Lehmann's bounds on two ¹A₁ levels of two electrons on charges 1/2, 1/2, 1, 1/2 and 1/2 (trigonal bipyramid, R = 3 bohr)

Two electrons move in the continuum around fixed point charges: X(1) and X(2) are the poles of a trigonal bipyramid with every edge R, and X(3), X(4) and X(5) go round its equator, where R = 3. In atomic units Ĥ = h₁ + h₂ + 1/r₁₂, with h = −∇²/2 − (1/2)/r_X(1) − (1/2)/r_X(2) − 1/r_X(3) − (1/2)/r_X(4) − (1/2)/r_X(5). Energies omit the Coulomb energy among the centres, 5·(1/4)/3 + 4·(1/2)/3 + (1/4)/4.899 ≈ 1.134. The point group is C2v, with X(1) at (0, 2.45, −0.29), X(3) at (0, 0, 1.44) and X(4) at (1.50, 0, −1.15) and the others placed by symmetry. In the sector ¹A₁ (totally symmetric), the levels are E₀ ≤ E₁ ≤ …, with each multiplet counted once. Enclose the lowest few together.

Energy bounds are rounded outwards (lower ones and ρ down, upper ones up), and certified gaps are rounded up. The height above E₀ and its percentage come from the printed bounds.

The states of h below −0.215 are counted by the eigenvalues above 1 of its Birman–Schwinger kernel. Expanding that in 1425 Sturmians, with a bound on the rest, shows that eigenvalue number 30 is at most 0.947, so there are only 29: 12×a₁ + 7×b₂ + 7×b₁ + 3×a₂. Gaussian orbitals |i⟩ approximate those, and 4×a₁ + 2×b₂ + b₁ + a₂ more allow for correlation. Bounds on their residuals prove h ≥ Σ eᵢ|i⟩⟨i| − 0.215(1 − P), where P projects on all 37. These are the main ones used below, with their radius about the centre of charge, their mean inverse distance from each kind of centre (which shows where they sit) and their e:

orbital | √⟨r²⟩ | ⟨1/r_X(1)⟩ | ⟨1/r_X(3)⟩ | ⟨1/r_X(4)⟩ | e
1a₁ | 1.94 | 0.37 | 0.88 | 0.41 | −1.2141
2a₁ | 2.55 | 0.35 | 0.59 | 0.47 | −0.8661
3a₁ | 3.8 | 0.39 | 0.33 | 0.30 | −0.5772
4a₁ | 4.2 | 0.29 | 0.31 | 0.29 | −0.5115
5a₁ | 4.3 | 0.25 | 0.29 | 0.30 | −0.4595
6a₁ | 5.5 | 0.20 | 0.27 | 0.23 | −0.4054

Without repulsion a configuration has its bare energy, the sum of its e. A state with an electron outside P is only known to lie above −1.2141 − 0.215 = −1.4291, a ceiling on every bound from these orbitals. Bazley's projection restores part of the repulsion: by Cauchy–Schwarz, 1/r₁₂ is at least the operator that is (Q r₁₂ Q)⁻¹ on a set Q of configurations and 0 elsewhere, so that replacement lowers every level.

Alone in Q, a configuration is lifted by 1/⟨r₁₂⟩, which is less than its true ⟨1/r₁₂⟩, while the others stay at their bare energies. The lowest few are:

sector | configuration | bare | ⟨r₁₂⟩ | bare + 1/⟨r₁₂⟩ | ⟨1/r₁₂⟩
¹A₁ | (1a₁)² | −1.2141 − 1.2141 = −2.4282 | 2.306 | −1.99 | 0.578
¹A₁ | 1a₁ 2a₁ | −1.2141 − 0.8661 = −2.0802 | 2.599 | −1.70 | 0.538
¹A₁ | 1a₁ 3a₁ | −1.2141 − 0.5772 = −1.7913 | 3.888 | −1.53 | 0.341
¹A₁ | (2a₁)² | −0.8661 − 0.8661 = −1.7322 | 3.268 | −1.43 | 0.411
¹A₁ | 1a₁ 4a₁ | −1.2141 − 0.5115 = −1.7256 | 4.203 | −1.49 | 0.317
¹A₁ | 1a₁ 5a₁ | −1.2141 − 0.4595 = −1.6736 | 4.533 | −1.45 | 0.287
¹A₁ | 1a₁ 6a₁ | −1.2141 − 0.4054 = −1.6195 | 5.318 | −1.43 | 0.248

That projection supplies a ρ ≤ Eₙ. Take the lowest n Ritz functions ψ of K correlated Gaussians, with upper bounds λ and residuals r = (Ĥ − λ)ψ. If their matrix of (Ĥ − x)(Ĥ − ρ) has k negative eigenvalues, then at least k levels lie between x and ρ, so Eₙ₋ₖ > x. That is Lehmann's bound. Even with half its kinetic energy, h is certified to stay above −1.8. So with T the electrons' kinetic energy and any s > 0, Ĥ + c ≥ (T + s)/2 for c = 3.6 + s/2. Dividing the product by Ĥ + c gives a weighted bound, in which (ρ + c)μ takes the place of ‖r‖² when x is near λ, for a certified μ ≥ 2⟨r|(T + s)⁻¹|r⟩. For comparison, "one by one" estimates the gap from applying that to single functions from the top down, each taking as its ρ the better of the result for the level above and Bazley's bound on it.

¹A₁ has 16·17/2 (a₁⊗a₁) + 9·10/2 (b₂⊗b₂) + 8·9/2 (b₁⊗b₁) + 4·5/2 (a₂⊗a₂) = 227 configurations. With Q made from the lowest orbitals:

orbitals | size of Q | E₀ ≥ | E₁ ≥ | E₂ ≥
1 | 1 | −2.0802 | −1.9946 | −1.7913
2 | 3 | −1.9943 | −1.7913 | −1.7256
3 | 4 | −1.9913 | −1.7913 | −1.7256
4 | 5 | −1.9888 | −1.7913 | −1.7256
6 | 12 | −1.9816 | −1.6736 | −1.6603
9 | 21 | −1.9809 | −1.6560 | −1.6195
13 | 34 | −1.9791 | −1.6539 | −1.5244
29 | 140 | −1.9764 | −1.6510 | −1.5228
33 | 184 | −1.9704 | −1.6477 | −1.5188
37 | 227 | −1.9677 | −1.6396 | −1.5183

Take n = 2, ρ = −1.519, s = 1 and c = 4.1. In brackets is each Ritz value's gap to its weighted lower bound, with both rounded outwards:

K | λ₀ | λ₁ | seconds
4 | −1.914 (0.788) | −1.591 (0.707) | 0.5
8 | −1.942 (0.493) | −1.601 (0.457) | 1
16 | −1.951 (0.052) | −1.618 (0.231) | 2.4
32 | −1.955 (0.013) | −1.623 (0.061) | 5.7
64 | −1.9559 (0.0027) | −1.624 (0.015) | 17
128 | −1.95608 (0.00048) | −1.6245 (0.0026) | 59

At K = 128, the certified gaps compare with the estimates from the matrix's diagonal alone:

level | ‖r‖²/(ρ − λ) | unweighted gap | μ(ρ + c)/(ρ − λ) | weighted gap | one by one
E₀ | 0.0280/0.43708 ≈ 0.064 | 0.071 | 8.02×10⁻⁵·2.581/0.43708 ≈ 0.00047 | 0.00048 | 0.00060
E₁ | 0.0264/0.1055 ≈ 0.25 | 0.25 | 0.000102·2.581/0.1055 ≈ 0.0025 | 0.0026 | 0.0025

level | leading configurations (uncertified) | best enclosure | height above E₀
E₀ | (1a₁)² 85%, 1a₁ 2a₁ 7% | [−1.95656, −1.95608] | —
E₁ | 1a₁ 2a₁ 71%, 1a₁ 6a₁ 8% | [−1.6271, −1.6245] | [0.32898, 0.33206] (±0.47%)